Barta bounds for the even (2,3) level of charges 2 and 1 in a plane at R = 6

An electron in ℝ² has H = −½Δ − 2/r_A − 1/r_B in atomic units, with A and B fixed 6 apart. With ξ = (r_A+r_B)/6 and η = (r_B−r_A)/6, the even (2,3) state is f(ξ)g(η), where f has 2 nodes and g has 3 nodes. We enclose its energy E without any integral.

Bounds are rounded outwards (lower ones down, upper ones up). Gaps come from the printed bounds.

For E = −(1/18)p², 2r_Ar_B(H−E) acts on fg as the sum of
X = −(ξ²−1)∂² − ξ∂ + p²(ξ²−1) − 18ξ and Y = −(1−η²)∂² + η∂ + p²(1−η²) − 6η.
X's third eigenvalue α and Y's fourth β grow with p and cancel at this level, so α + β ≥ 0 at some p proves E ≥ −(1/18)p². Barta's inequality, applied between the nodes, keeps them within the ranges of Xf/f and Yg/g for trial functions with the right numbers of nodes. These ratios have poles unless Xf and Yg vanish at the nodes.

From below, take p = 1.8775, t = (ξ−1)/(ξ+1) in [0,1), and f = (ξ+1)^(4.2937) e^(−1.8775ξ)h(t). Then Xf/f has the term (3.755×4.7937 − 18)ξ ≥ 0.0003435, and the rest is −18.2697 − 16.2890t − [t(1−t)²h″ + (0.5 − 0.9226t − 7.0874t²)h′]/h. Put h = (t−0.08295)(t−0.40225)exp(∫v dt) with v ≈ 0.4558 − 0.1156t, which makes Xf vanish at 0.08295 and 0.40225. That makes the rest
−11.2268 − 0.2471t + 0.7771t² − 0.6733t³ + 0.1321t⁴ − 0.0134t⁵,
whose turning and end values are −11.2268 at t = 0, −11.2505 at 0.22, −11.2203 at 0.73 and −11.2513 at 1. Adding the ξ term's 0.0003435, α ≥ −11.251.
Put g = (η+0.7735)(η−0.3323)(η−0.9289)exp(∫v dη) with v = ℓ + (η+0.7735)(η−0.3323)(η−0.9289)(−0.0031), where ℓ ≈ 0.8466 + 0.3593η − 0.0664η² has the least degree that makes Yg vanish at −0.7735, 0.3323 and 0.9289. Then Yg/g = 3.5250 − 6η − 3.5250η² − (1−η²)(1.0768 + 0.4815η + 0.0115η² − 0.0521η³ + 0.0020η⁴ + 0.0004η⁵ + (1×10⁻⁵)η⁶) + η(0.8458 + 0.3613η − 0.0649η² − 0.0031η³) − (−8.8101 − 5.6135η − 2.1136η² + 0.3924η³ + 0.0186η⁴), the last bracket coming from differentiating the factor (η+0.7735)(η−0.3323)(η−0.9289). That is
11.2584 − 0.0222η + 0.0152η² + 0.0764η³ − 0.0122η⁴ − 0.0525η⁵ + 0.0020η⁶ + 0.0004η⁷ + (1×10⁻⁵)η⁸,
whose turning and end values are 11.2613 at η = −1, 11.2588 at −0.88, 11.2651 at −0.41, 11.2549 at 0.27, 11.2687 at 0.88 and 11.2654 at 1. So β ≥ 11.254, α + β ≥ 0.003, and E ≥ −(1/18)(1.8775)² ≥ −0.19584. Here and below, coefficients are shown rounded, but each step and value uses the exact ones.

From above, take p = 1.8755, and f = (ξ+1)^(4.2987) e^(−1.8755ξ)h(t). Then Xf/f has the term (3.751×4.7987 − 18)ξ ≤ −0.0000763, and the rest is −18.2738 − 16.3295t − [t(1−t)²h″ + (0.5 − 0.9046t − 7.0974t²)h′]/h. Put h = (t−0.08338)(t−0.40288)exp(∫v dt) with v ≈ 0.4632 − 0.1368t, which makes Xf vanish at 0.08338 and 0.40288. That makes the rest
−11.2677 − 0.1426t + 0.6318t² − 0.7736t³ + 0.1641t⁴ − 0.0187t⁵,
whose turning and end values are −11.2677 at t = 0, −11.2774 at 0.16, −11.2678 at 0.47 and −11.4066 at 1. Adding the ξ term's −0.0000763, α ≤ −11.267.
Put g = (η+0.7734)(η−0.3321)(η−0.9289)exp(∫v dη) with v = ℓ + (η+0.7734)(η−0.3321)(η−0.9289)(−0.0011), where ℓ ≈ 0.8456 + 0.3588η − 0.0642η² has the least degree that makes Yg vanish at −0.7734, 0.3321 and 0.9289. Then Yg/g = 3.5175 − 6η − 3.5175η² − (1−η²)(1.0741 + 0.4806η + 0.0184η² − 0.0476η³ + 0.0033η⁴ + 0.0001η⁵ + (1×10⁻⁶)η⁶) + η(0.8453 + 0.3595η − 0.0636η² − 0.0011η³) − (−8.8123 − 5.6046η − 2.0983η² + 0.3828η³ + 0.0066η⁴)
= 11.2557 − 0.0307η − 0.0039η² + 0.0818η³ + 0.0075η⁴ − 0.0477η⁵ + 0.0033η⁶ + 0.0001η⁷ + (1×10⁻⁶)η⁸,
whose turning and end values are 11.2589 at η = −1, 11.2549 at −0.86, 11.2628 at −0.37, 11.2477 at 0.39 and 11.2660 at 1. So β ≤ 11.266, α + β ≤ −0.001, and E ≤ −(1/18)(1.8755)² ≤ −0.19541.

At p = 1.8775, α's floor −11.251 becomes −12.43 with the node 0.08295 at 0.07295, −20.36 with the node 0.08295 at 0.09295, −20.90 with the node 0.40225 at 0.39225 and −12.10 with the node 0.40225 at 0.41225. At p = 1.8775, β's floor 11.254 becomes 10.40 with the node −0.7735 at −0.8235, 10.07 with the node −0.7735 at −0.7235, 9.77 with the node 0.3323 at 0.2823, 9.81 with the node 0.3323 at 0.3823, 3.28 with the node 0.9289 at 0.8789, −13.24 with the node 0.9289 at 0.9789 and 11.252 without the coefficient −0.0031. Without (ξ+1)^(4.2937), Xf/f would fall like −16.1225ξ and give no bound.

Tuning p, the nodes and the polynomials in the two exponents, of the listed degrees in t and η, gives these bounds on E. It starts from a fit to the finite-difference results below. The slack is how far the floors lie under α and β at the true p.
degrees | lower | upper | gap/(−E) | slack under α, β | time
2, 3 | −0.19577 | −0.19548 | 0.15% | 0.02, 0.005 | 90 ms
2, 4 | −0.19575 | −0.19549 | 0.13% | 0.02, 0.004 | 0.1 s
3, 5 | −0.195562 | −0.195543 | 0.0097% | 0.0004, 0.0003 | 0.2 s
3, 6 | −0.195559 | −0.195546 | 0.0066% | 0.0004, 3×10⁻⁵ | 0.1 s
4, 7 | −0.1955554 | −0.1955542 | 0.00061% | 7×10⁻⁵, 8×10⁻⁶ | 0.2 s
5, 9 | −0.195554551 | −0.195554506 | 2.3×10⁻⁵% | 1×10⁻⁶, <10⁻⁶ | 0.2 s

Finite differences, uncertified, give E ≈ −0.195555 and α = −β ≈ −11.26, with f vanishing at t ≈ 0.083 and 0.403 and g vanishing at η ≈ −0.773, 0.332 and 0.929.